Temple's bound by hand for the lowest S level of charges −2, −1, +4 with masses 1, 2, 8

Particles 1, 2 and 3 have charges −2, −1, +4 and masses 1, 2, 8, and move in continuous space. With ħ = 1,
H = p₁²/2 + p₂²/4 + p₃²/16 − 8/r₁ − 4/r₂ + 2/r₁₂,
where r₁ and r₂ are measured from particle 3 and p₃ = −p₁ − p₂.
The S sector has L = 0 and even parity. Its continuum starts at E∞ = −256/9, the 1s energy of the pair (1, 3), whose reduced mass is 8/9. Enclose its lowest level E₁ with a single exponential, relative to the binding energy B = E∞ − E₁.

Bounds are rounded outwards (lower ones down, upper ones up). Gaps and the final percentages come from the printed numbers.

Removing the recoil. Particle 3's kinetic energy and a share of particle 1's attraction form a hydrogenic problem, so p₃²/16 − 0.889/r₁ ≥ −8 × 0.889²/2. That leaves an atom with a fixed centre:
H ≥ H′ = p₁²/2 + p₂²/4 − 7.111/r₁ − 4/r₂ + 2/r₁₂ − 3.16128…

The next level. Removing the positive term 2/r₁₂ lowers the first levels to −44.44444… (1s1s), −32.44444… (1s2s) and −30.22222… (1s3s). On 1s1s and 1s2s, r₁₂ has the matrix D ≈ [0.290932, −0.0542259; −0.0542259, 0.783675], and by Cauchy–Schwarz 1/r₁₂ is at least the operator that is D⁻¹ on them and 0 elsewhere (Bazley's projection). Adding 2D⁻¹ to their energies gives [−37.48016, 0.48189; 0.48189, −29.85902], with eigenvalues −37.511 and −29.829. 1s3s and the higher states stay put, so, rounding down, E₂ ≥ −30.23. With no level in between, (H − E₁)(H + 30.23) ≥ 0, which is Temple's E₁ ≥ ⟨H⟩ − σ²/(−30.23 − ⟨H⟩) for a state with ⟨H⟩ < −30.23 and variance σ².

An uncorrelated function. Take φ = exp(−7r₁ − 5.4r₂), with θᵢ the angle at particle i:
Hφ/φ = −36.675 − 0.125/r₁ − 0.625/r₂ + 2/r₁₂ − 4.725 cos θ₃.
Here ⟨1/r₁⟩ = 7, ⟨1/r₂⟩ = 5.4, ⟨1/r₁₂⟩ ≈ 3.79780 and ⟨cos θ₃⟩ = 0, so ⟨H⟩ ≈ −36.67500 − 0.87500 − 3.37500 + 7.59560 = −33.3294, which rounds up to −33.329. Also ⟨1/r₁₂²⟩ ≈ 24.6977, ⟨1/r₁²⟩ = 98, ⟨1/(r₁r₁₂)⟩ = 117747/3844, ⟨1/r₂²⟩ = 58.32, ⟨1/(r₂r₁₂)⟩ ≈ 25.7540, ⟨cos² θ₃⟩ = 1/3 and ⟨cos θ₃/r₁₂⟩ ≈ 0.749408. The covariances of 1/r₁, 1/r₂, 1/r₁₂ and cos θ₃ are
[49.000, 0, 4.0468, 0; 0, 29.160, 5.2459, 0; 4.0468, 5.2459, 10.274, 0.74941; 0, 0, 0.74941, 0.33333].
Weighted by the coefficients in Hφ/φ, the diagonal gives 0.766 + 11.391 + 41.096 + 7.442 and the cross terms −29.302, so σ² ≈ 31.39. Subtracting 31.39/3.099 gives −43.46 ≤ E₁ ≤ −33.329.

A correlated function. Take φ = exp(−7r₁ − 5.8r₂ + 0.45r₁₂):
Hφ/φ ≈ −38.227 − 0.125/r₁ − 0.375/r₂ + 1.325/r₁₂ + 3.15 cos θ₁ + 1.305 cos θ₂ − 5.075 cos θ₃.
Here ⟨1/r₁⟩ ≈ 6.738, ⟨1/r₂⟩ ≈ 5.484, ⟨1/r₁₂⟩ ≈ 3.628, ⟨cos θ₁⟩ ≈ 0.5826, ⟨cos θ₂⟩ ≈ 0.7031 and ⟨cos θ₃⟩ ≈ −0.04520, so ⟨H⟩ ≈ −38.227 − 0.842 − 2.057 + 4.807 + 1.835 + 0.918 + 0.229 = −33.337, which rounds up to −33.33. The covariances of 1/r₁, 1/r₂, 1/r₁₂, cos θ₁, cos θ₂ and cos θ₃ are
[46.3, −0.321, 4.14, −0.992, 0.714, 0.0769; −0.321, 30.8, 5.00, 0.714, −0.832, 0.0535; 4.14, 5.00, 9.10, −0.290, −0.350, 0.714; −0.992, 0.714, −0.290, 0.214, −0.0500, −0.171; 0.714, −0.832, −0.350, −0.0500, 0.156, −0.119; 0.0769, 0.0535, 0.714, −0.171, −0.119, 0.329].
Weighted by the coefficients in Hφ/φ, the diagonal gives 0.7 + 4.3 + 16.0 + 2.1 + 0.3 + 8.5 and the cross terms −13.0, so σ² ≈ 18.9. Subtracting 18.9/3.1 gives −39.43 ≤ E₁ ≤ −33.33.

For scale, a separate calculation with 126 Hylleraas terms gives −33.60193 ≤ E₁ ≤ −33.60176, whose upper end gives B ≈ 5.16. These are several choices of exp(−αr₁ − βr₂ + γr₁₂), some tuned on a coarse grid:
choice | α, β, γ | E₁ ≤ | σ² | E₁ ≥ | gap/B
hydrogenic | 64/9, 6.4, 0 | −32.828 | 41.8 | −48.92 | 3.1
tuned for ⟨H⟩ at γ = 0 | 6.8, 5, 0 | −33.407 | 33.93 | −44.09 | 2.1
tuned for Temple at γ = 0 | 7, 5.4, 0 | −33.329 | 31.39 | −43.46 | 2.0
tuned for ⟨H⟩ | 6.8, 5.2, 0.2 | −33.427 | 26.4 | −41.69 | 1.6
tuned for Temple | 7, 5.8, 0.45 | −33.33 | 18.9 | −39.43 | 1.2
exact cusps | 64/9, 6.4, 4/3 | −32.64 | 48.5 | −52.8 | 3.9

One more term, ψ = (1 + t f) exp(−7r₁ − 5.8r₂ + 0.45r₁₂), with t chosen for the lower bound:
f | t | E₁ ≤ | σ² | E₁ ≥ | gap/B
r₁₂² | −0.35 | −33.31 | 16.44 | −38.65 | 1.0
r₁r₂ cos θ₃ | 1.4 | −33.46 | 12.1 | −37.21 | 0.73
(r₁ − r₂)² | 0.34 | −33.38 | 16.6 | −38.65 | 1.0
r₂² | 2.2 | −33.33 | 15.46 | −38.32 | 0.97
The table leaves out f = r₁₂, r₁r₂, r₁, r₂ and (r₁₂ − r₂), each of which removes under 3% of the lower bound's error. For f = r₁r₂ cos θ₃, in Lehmann's form, E₁ ≥ −30.23 + ‖(H + 30.23)ψ‖²/⟨ψ|H + 30.23|ψ⟩ ≈ −30.23 − (28.55 − 8.509t + 2.947t²)/(3.106 + 0.1769t − 0.07167t²), which at t = 1.4 is at least −37.21.

Measured from −33.60176, that function's upper bound is 2.7% of B higher and its lower bound 70% lower, against 210% without repulsion. Bazley's small matrix itself gives E₁ ≥ −37.52, which is 76% lower.